Ground-state phase diagram of the 3-state Potts model on the three-layer fcc(111) film

The infinite three-layer fcc(111) film consists of the integer points (x, y, z) with x − y ≡ z mod 3 and z = 0, 2 (type A) or 1 (type B), with metric R² = x² + xy + y² + 2z². Each site has one of 3 colours s, and H = Σ J δ(sᵢ, sⱼ), counting each pair once, with couplings labelled by symmetry class.

class | R² | example | pairs per site
1 | 3 | (0,0,0) to (1,1,0), A–A | 2
1′ | 3 | (0,0,0) to (1,0,1), A–B | 2
1″ | 3 | (1,0,1) to (0,2,1), B–B | 1

Bound the ground-state energy per site, E₀, for all real J₁, J₁′ and J₁″.

With spatial averages P = ⟨δ(sᵢ, sⱼ)⟩, the energy per site is E = 2J₁P₁ + 2J₁′P₁′ + J₁″P₁″. An inequality that holds in every state of a small cluster can be averaged over all the cluster's symmetry images. That makes it a linear constraint on these moments in any configuration, periodic or not. Below, a, b, c, … are the values on a cluster's sites, in order, and brackets give the classes of their pairs.

On the equilateral triangle a (0,0,0), b (0,−1,1), c (1,0,1) [ab, ac in class 1′; bc in 1″], weights −1, 1, 1 give ⟨Σ N²⟩ = 3 − 4P₁′ + 2P₁″ ≥ 1, or L₁ = 1 − 2P₁′ + P₁″ ≥ 0. Here N is the total weight of the sites of one colour, and 3 integers with a given sum have the least Σ N² when as equal as possible.
On the equilateral triangle a (0,0,0), b (1,1,0), c (1,0,1) [ab in 1; ac, bc in 1′], weights 1, 1, −1 give ⟨Σ N²⟩ = 3 + 2P₁ − 4P₁′ ≥ 1, or L₂ = 1 + P₁ − 2P₁′ ≥ 0.
On the regular tetrahedron a (0,0,0), b (0,−1,1), c (1,0,1), d (−1,1,1) [ab, ac, ad in 1′; bc, bd, cd in 1″], unit weights give ⟨Σ N²⟩ = 4 + 6P₁′ + 6P₁″ ≥ 4+1+1, or L₃ = −1 + 3P₁′ + 3P₁″ ≥ 0.
On the regular tetrahedron a (2,−1,0), b (0,0,0), c (1,1,0), d (1,0,1) [ab, ac, bc in 1; ad, bd, cd in 1′], unit weights give ⟨Σ N²⟩ = 4 + 6P₁ + 6P₁′ ≥ 4+1+1, or L₄ = −1 + 3P₁ + 3P₁′ ≥ 0.
On the sites of L₃, weights −1, 1, 1, 1 give ⟨Σ N²⟩ = 4 − 6P₁′ + 6P₁″ ≥ 1+1, or L₅ = 1 − 3P₁′ + 3P₁″ ≥ 0.
On the sites of L₄, weights 1, 1, 1, −1 give ⟨Σ N²⟩ = 4 + 6P₁ − 6P₁′ ≥ 1+1, or L₆ = 1 + 3P₁ − 3P₁′ ≥ 0.

These, with the obvious 1 − P₁ ≥ 0, P₁′ ≥ 0 and 1 − P₁″ ≥ 0, enclose a polytope with 11 vertices. As E is linear, its least value at a vertex bounds E₀ from below.

vertex | k with Lₖ = 0 | P₁ | P₁′ | P₁″ | E
I | 1, 2 | 1 | 1 | 1 | 2J₁ + 2J₁′ + J₁″
II | – | 1 | 0 | 1 | 2J₁ + J₁″
III | 3 | 1 | 0 | 1/3 | (6J₁ + J₁″)/3
IV | 1, 2, 5, 6 | 1/3 | 2/3 | 1/3 | (2J₁ + 4J₁′ + J₁″)/3
V | 4 | 1/3 | 0 | 1 | (2J₁ + 3J₁″)/3
VI | 1, 5 | 1 | 2/3 | 1/3 | (6J₁ + 4J₁′ + J₁″)/3
VII | 3, 5 | 1 | 1/3 | 0 | (6J₁ + 2J₁′)/3
VIII | 2, 6 | 1/3 | 2/3 | 1 | (2J₁ + 4J₁′ + 3J₁″)/3
IX | 3, 4 | 1/3 | 0 | 1/3 | (2J₁ + J₁″)/3
X | 4, 6 | 0 | 1/3 | 1 | (2J₁′ + 3J₁″)/3
XI | 3, 4, 5, 6 | 0 | 1/3 | 0 | 2J₁′/3

Periodic structures realize these:
I: colour 1 everywhere.
II: colour 1 where z ≡ 1 mod 3; colour 2 for 2; otherwise colour 3 (3-site cell).
III: colour 1 where x − y ≡ 1 mod 6; colour 2 for 4; otherwise colour 3 (6-site cell).
IV: colour 1 where x + y + z ≡ 0 mod 2; otherwise colour 2 (6-site cell).
V: colour 1 where x − y ≡ 0, 2 mod 6; colour 2 for 1, 4; otherwise colour 3 (6-site cell).
VI: colour 1 where 3x + z ≡ 1 mod 9; otherwise colour 2 (9-site cell).
VII: colour 1 where 3x + z ≡ 1 mod 9; colour 2 for 7; otherwise colour 3 (9-site cell).
VIII: colour 1 where 3x + z ≡ 0 mod 9; colour 2 for 8; otherwise colour 3 (9-site cell).
IX: colour 1 where x − y ≡ 0, 4, 8 mod 9; colour 2 for 2, 3, 7; otherwise colour 3 (9-site cell).
X: colour 1 where 3x + z ≡ 0, 2 mod 9; colour 2 for 5, 6; otherwise colour 3 (9-site cell).
XI: colour 1 where 3x + z ≡ 0, 2, 4 mod 9; colour 2 for 3, 5, 7; otherwise colour 3 (9-site cell).

As all 11 are realized, the bound is always exact. A realized vertex is a ground state wherever no adjacent vertex (in brackets) is lower, for example:
V: J₁ ≥ 0 (II), J₁″ ≤ 0 (IX), J₁′ ≥ J₁ (X).
VI: J₁′ + J₁″ ≥ 0 (I), J₁ ≤ 0 (IV), 2J₁′ + J₁″ ≤ 0 (VII).
VII: J₁″ ≥ 2J₁′ (III), 2J₁′ + J₁″ ≥ 0 (VI), J₁ ≤ 0 (XI).
VIII: 2J₁ + J₁′ ≥ 0 (I), J₁″ ≤ 0 (IV), J₁ + J₁′ ≤ 0 (X).
IX: J₁ ≥ 0 (III), J₁″ ≥ 0 (V), 2J₁′ ≥ 2J₁ + J₁″ (XI).
X: J₁ ≥ J₁′ (V), J₁ + J₁′ ≥ 0 (VIII), J₁″ ≤ 0 (XI).
XI: 2J₁ + 2J₁′ + J₁″ ≥ 0 (IV), J₁ ≥ 0 (VII), 2J₁ + J₁″ ≥ 2J₁′ (IX), J₁″ ≥ 0 (X).

The last table starts from the box in which each moment has its own range, and admits the Lₖ by cluster size. It counts the region's vertices and those that a structure realizes. The searches whose results were kept took 0.3 s.

inequalities | vertices | realized | relative volume
none | 8 | 2 | 1.93
up to 3 sites | 8 | 2 | 1.29
up to 4 sites | 11 | 11 | 1.00